Effective mass along ∇x from the ground state's density, in a rectangular lattice with plane group p2mg

In the infinite continuum, H = −∇² + (∇²√ρ)/√ρ has ground state √ρ, where

ρ = 1 − 0.15 C₁ + 0.4 C₂ + 0.15 C₃
C₁ = cos y
C₂ = sin x sin y
C₃ = cos 2x

The coordinates are the phases of the reciprocal basis vectors, in which ∇² = ∂x² + 2∂y². For small k along ∇x the lowest band is φ|k|². Bound φ = m/m*, which is also a mean-field condensate's superfluid fraction at this density.

Bounds are rounded outwards (lower ones down, upper ones up). Percentages come from the printed numbers.

For periodic u, the state √ρ exp(iκ(x + u)) has energy κ²J, where J = ⟨ρ|∇(x + u)|²⟩ is a mean over the cell. The best u is exact to order κ², so φ = min J. Subdividing the cell proves 0.42 ≤ ρ ≤ 1.33, so φ ≥ 0.42. By Cauchy–Schwarz, any conserved current also gives a lower bound. A uniform one gives φ ≥ 1/⟨1/ρ⟩ ≥ 0.92, and straight streamlines (Leggett) the mean of each line's harmonic mean, φ ≥ 0.93. At fixed x, ρ averages to 1 + 0.15 cos 2x, so the best u(x) gives the harmonic mean of that, φ ≤ 0.989.

Any u has a residual r = ∇·ρ∇(x + u), and correcting it would lower J by exactly ⟨r (−∇·ρ∇)⁻¹ r⟩. Replacing ρ there by its extremes puts the minimum between J − R/0.42 and J − R/1.33, where R = ⟨r (−∇²)⁻¹ r⟩. These seven waves are needed, with −∇²f = tf:

wave | t | mean square
f₁ = cos x sin y | 3 | 1/4
f₂ = sin 2x | 4 | 1/2
f₃ = sin 2x cos y | 6 | 1/4
f₄ = cos x sin 2y | 9 | 1/4
f₅ = cos 3x sin y | 11 | 1/4
f₆ = sin 2x cos 2y | 12 | 1/4
f₇ = sin 4x | 16 | 1/2

∇x·∇C₁ = 0, ∇x·∇C₂ = f₁ and ∇x·∇C₃ = −2 f₂. So u = 0 has r = 0.4 f₁ − 0.3 f₂ and R = 0.4²×(1/4)/3 + 0.3²×(1/2)/4 ≈ 0.02458, giving 0.941 ≤ φ ≤ 0.982. Next vary u in f₁ and f₂.

−∇·(C₁∇f₁) = (5/2) f₄
−∇·(C₂∇f₁) = (1/2) f₂ − (3/2) f₆
−∇·(C₃∇f₁) = (1/2) f₁ + (5/2) f₅
−∇·(C₁∇f₂) = 4 f₃
−∇·(C₂∇f₂) = f₁ − 3 f₅
−∇·(C₃∇f₂) = 4 f₇

With coefficients c₁ and c₂, J = 1 − 0.2 c₁ + 0.3 c₂ + 0.76875 c₁² + 0.2 c₁c₂ + 2 c₂². Near its minimum, u = 0.14 f₁ − 0.08 f₂ has J ≈ 0.97363 and
r = 0.0015 f₁ − 0.008 f₂ − 0.048 f₃ + 0.0525 f₄ − 0.1485 f₅ + 0.084 f₆ + 0.048 f₇.
Then R ≈ 0.000901 (its largest parts being 56% from f₅, 16% from f₆ and 11% from f₃), so 0.9714 ≤ φ ≤ 0.9730. The best u has the symmetry of ∇x·∇ρ, and all such waves up to a cutoff give:

symmetrized waves in u | J ≤ | φ ≥ | φ ≤ | width/(1 − φ) | time
2 with t ≤ 4 | 0.9737 | 0.9714 | 0.9730 | 5.8% | 3 ms
5 with t ≤ 11 | 0.97289 | 0.97204 | 0.97263 | 2.1% | 0.5 ms
11 with t ≤ 22 | 0.972520 | 0.972449 | 0.972498 | 0.18% | 0.6 ms
26 with t ≤ 51 | 0.97248029 | 0.97247972 | 0.97248012 | 0.0015% | 0.6 ms

So 1.02829865 ≤ m*/m ≤ 1.02829908. Second order in ρ − 1 gives 1 − 0.02458, which is provably too high, by about 11% of 1 − φ. Along ∇y, φ lies in [0.9597, 0.9598], so that direction is heavier.

Changing the modulation gives:

ρ | second order | certified φ
1 − 0.075 C₁ + 0.2 C₂ + 0.075 C₃ | 0.9939 | [0.9935, 0.9936]
1 + 0.075 C₁ − 0.2 C₂ − 0.075 C₃ | 0.9939 | [0.9940, 0.9941]
1 + 0.4 C₂ + 0.15 C₃ | 0.9754 | [0.9726, 0.9727]
1 − 0.15 C₁ + 0.15 C₃ | 0.9888 | [0.9885, 0.9886]
1 − 0.15 C₁ + 0.4 C₂ | 0.9867 | [0.9863, 0.9864]